Lehmann's bounds on two ¹A₁ levels of BH₃⁶⁺ (regular tetrahedron, R = 1.25 bohr)

Two electrons move in the continuum around fixed nuclei: B, H(1), H(2) and H(3) form a regular tetrahedron of edge R, where R = 1.25. In atomic units Ĥ = h₁ + h₂ + 1/r₁₂, with h = −∇²/2 − 5/r_B − 1/r_H(1) − 1/r_H(2) − 1/r_H(3). Energies omit the nuclear repulsion, 3·1/1.25 + 3·5/1.25 = 14.4. The point group is C3v, with B at (0, 0, 0.38), H(1) at (0.72, 0, −0.64), H(2) at (−0.36, 0.63, −0.64) and H(3) at (−0.36, −0.63, −0.64). In the sector ¹A₁ (totally symmetric), the levels are E₀ ≤ E₁ ≤ …, with each multiplet counted once. Enclose the lowest few together.

Energy bounds are rounded outwards (lower ones and ρ down, upper ones up), and certified gaps are rounded up. The height above E₀ and its percentage come from the printed bounds.

The states of h below −1.45 are counted by the eigenvalues above 1 of its Birman–Schwinger kernel. Expanding that in 2024 Sturmians, with a bound on the rest, shows that eigenvalue number 31 is at most 0.971, so there are only 30: 11×a₁ + 9×e + a₂. Gaussian orbitals |i⟩ approximate those, and 3×a₁ + 2×e more allow for correlation. Bounds on their residuals prove h ≥ Σ eᵢ|i⟩⟨i| − 1.45(1 − P), where P projects on all 37. These are the main ones used below, with their radius about the centre of charge, their mean inverse distance from each kind of centre (which shows where they sit) and their e:

orbital | √⟨r²⟩ | ⟨1/r_B⟩ | ⟨1/r_H(1)⟩ | e
1a₁ | 0.508 | 4.99 | 0.81 | −14.912
2a₁ | 0.913 | 1.25 | 1.21 | −6.489
3a₁ | 1.31 | 1.34 | 0.59 | −4.820
4a₁ | 1.5 | 0.93 | 0.87 | −3.665
5a₁ | 1.9 | 0.71 | 0.64 | −3.086
6a₁ | 2.5 | 0.66 | 0.39 | −2.475
7a₁ | 2.5 | 0.54 | 0.56 | −2.124

Without repulsion a configuration has its bare energy, the sum of its e. A state with an electron outside P is only known to lie above −14.912 − 1.45 = −16.362, a ceiling on every bound from these orbitals. Bazley's projection restores part of the repulsion: by Cauchy–Schwarz, 1/r₁₂ is at least the operator that is (Q r₁₂ Q)⁻¹ on a set Q of configurations and 0 elsewhere, so that replacement lowers every level.

Alone in Q, a configuration is lifted by 1/⟨r₁₂⟩, which is less than its true ⟨1/r₁₂⟩, while the others stay at their bare energies. The lowest few are:

sector | configuration | bare | ⟨r₁₂⟩ | bare + 1/⟨r₁₂⟩ | ⟨1/r₁₂⟩
¹A₁ | (1a₁)² | −14.912 − 14.912 = −29.824 | 0.4385 | −27.54 | 3.12
¹A₁ | 1a₁ 2a₁ | −14.912 − 6.489 = −21.401 | 1.069 | −20.47 | 1.25
¹A₁ | 1a₁ 3a₁ | −14.912 − 4.820 = −19.732 | 1.069 | −18.80 | 1.30
¹A₁ | 1a₁ 4a₁ | −14.912 − 3.665 = −18.577 | 1.561 | −17.94 | 0.924
¹A₁ | 1a₁ 5a₁ | −14.912 − 3.086 = −17.998 | 1.844 | −17.46 | 0.692
¹A₁ | 1a₁ 6a₁ | −14.912 − 2.475 = −17.387 | 2.212 | −16.93 | 0.643
¹A₁ | 1a₁ 7a₁ | −14.912 − 2.124 = −17.036 | 2.625 | −16.66 | 0.538

That projection supplies a ρ ≤ Eₙ. Take the lowest n Ritz functions ψ of K correlated Gaussians, with upper bounds λ and residuals r = (Ĥ − λ)ψ. If their matrix of (Ĥ − x)(Ĥ − ρ) has k negative eigenvalues, then at least k levels lie between x and ρ, so Eₙ₋ₖ > x. That is Lehmann's bound. Even with half its kinetic energy, h is certified to stay above −30. So with T the electrons' kinetic energy and any s > 0, Ĥ + c ≥ (T + s)/2 for c = 60 + s/2. Dividing the product by Ĥ + c gives a weighted bound, in which (ρ + c)μ takes the place of ‖r‖² when x is near λ, for a certified μ ≥ 2⟨r|(T + s)⁻¹|r⟩. For comparison, "one by one" estimates the gap from applying that to single functions from the top down, each taking as its ρ the better of the result for the level above and Bazley's bound on it.

¹A₁ has 14·15/2 (a₁⊗a₁) + 11·12/2 (e⊗e) + 1·2/2 (a₂⊗a₂) = 172 configurations. With Q made from the lowest orbitals:

orbitals | size of Q | E₀ ≥ | E₁ ≥ | E₂ ≥
1 | 1 | −27.544 | −21.401 | −19.732
2 | 3 | −27.508 | −20.442 | −19.732
4 | 4 | −27.503 | −20.437 | −19.732
5 | 7 | −27.463 | −20.433 | −18.760
8 | 13 | −27.449 | −20.391 | −18.755
13 | 25 | −27.438 | −20.377 | −18.750
19 | 49 | −27.424 | −20.367 | −18.712
30 | 112 | −27.414 | −20.360 | −18.698
33 | 134 | −27.383 | −20.340 | −18.694
37 | 172 | −27.142 | −20.288 | −18.601

Take n = 2, ρ = −18.601, s = 20 and c = 70. In brackets is each Ritz value's gap to its weighted lower bound, with both rounded outwards:

K | λ₀ | λ₁ | seconds
4 | −26.361 (16.125) | −19.717 (12.338) | 0.4
8 | −26.802 (0.899) | −20.052 (7.477) | 0.9
16 | −26.845 (0.168) | −20.197 (1.691) | 2.1
32 | −26.854 (0.031) | −20.230 (0.249) | 6.3
64 | −26.8567 (0.0031) | −20.233 (0.027) | 21
128 | −26.85686 (0.00025) | −20.2342 (0.0022) | 72

At K = 128, the certified gaps compare with the estimates from the matrix's diagonal alone:

level | ‖r‖²/(ρ − λ) | unweighted gap | μ(ρ + c)/(ρ − λ) | weighted gap | one by one
E₀ | 6.65/8.25586 ≈ 0.81 | 0.83 | 3.90×10⁻⁵·51.399/8.25586 ≈ 0.00024 | 0.00025 | 0.00029
E₁ | 4.14/1.6332 ≈ 2.5 | 2.6 | 6.55×10⁻⁵·51.399/1.6332 ≈ 0.0021 | 0.0022 | 0.0021

level | leading configurations (uncertified) | best enclosure | height above E₀
E₀ | (1a₁)² 98% | [−26.85711, −26.85686] | —
E₁ | 1a₁ 2a₁ 97% | [−20.2364, −20.2342] | [6.62046, 6.62291] (±0.018%)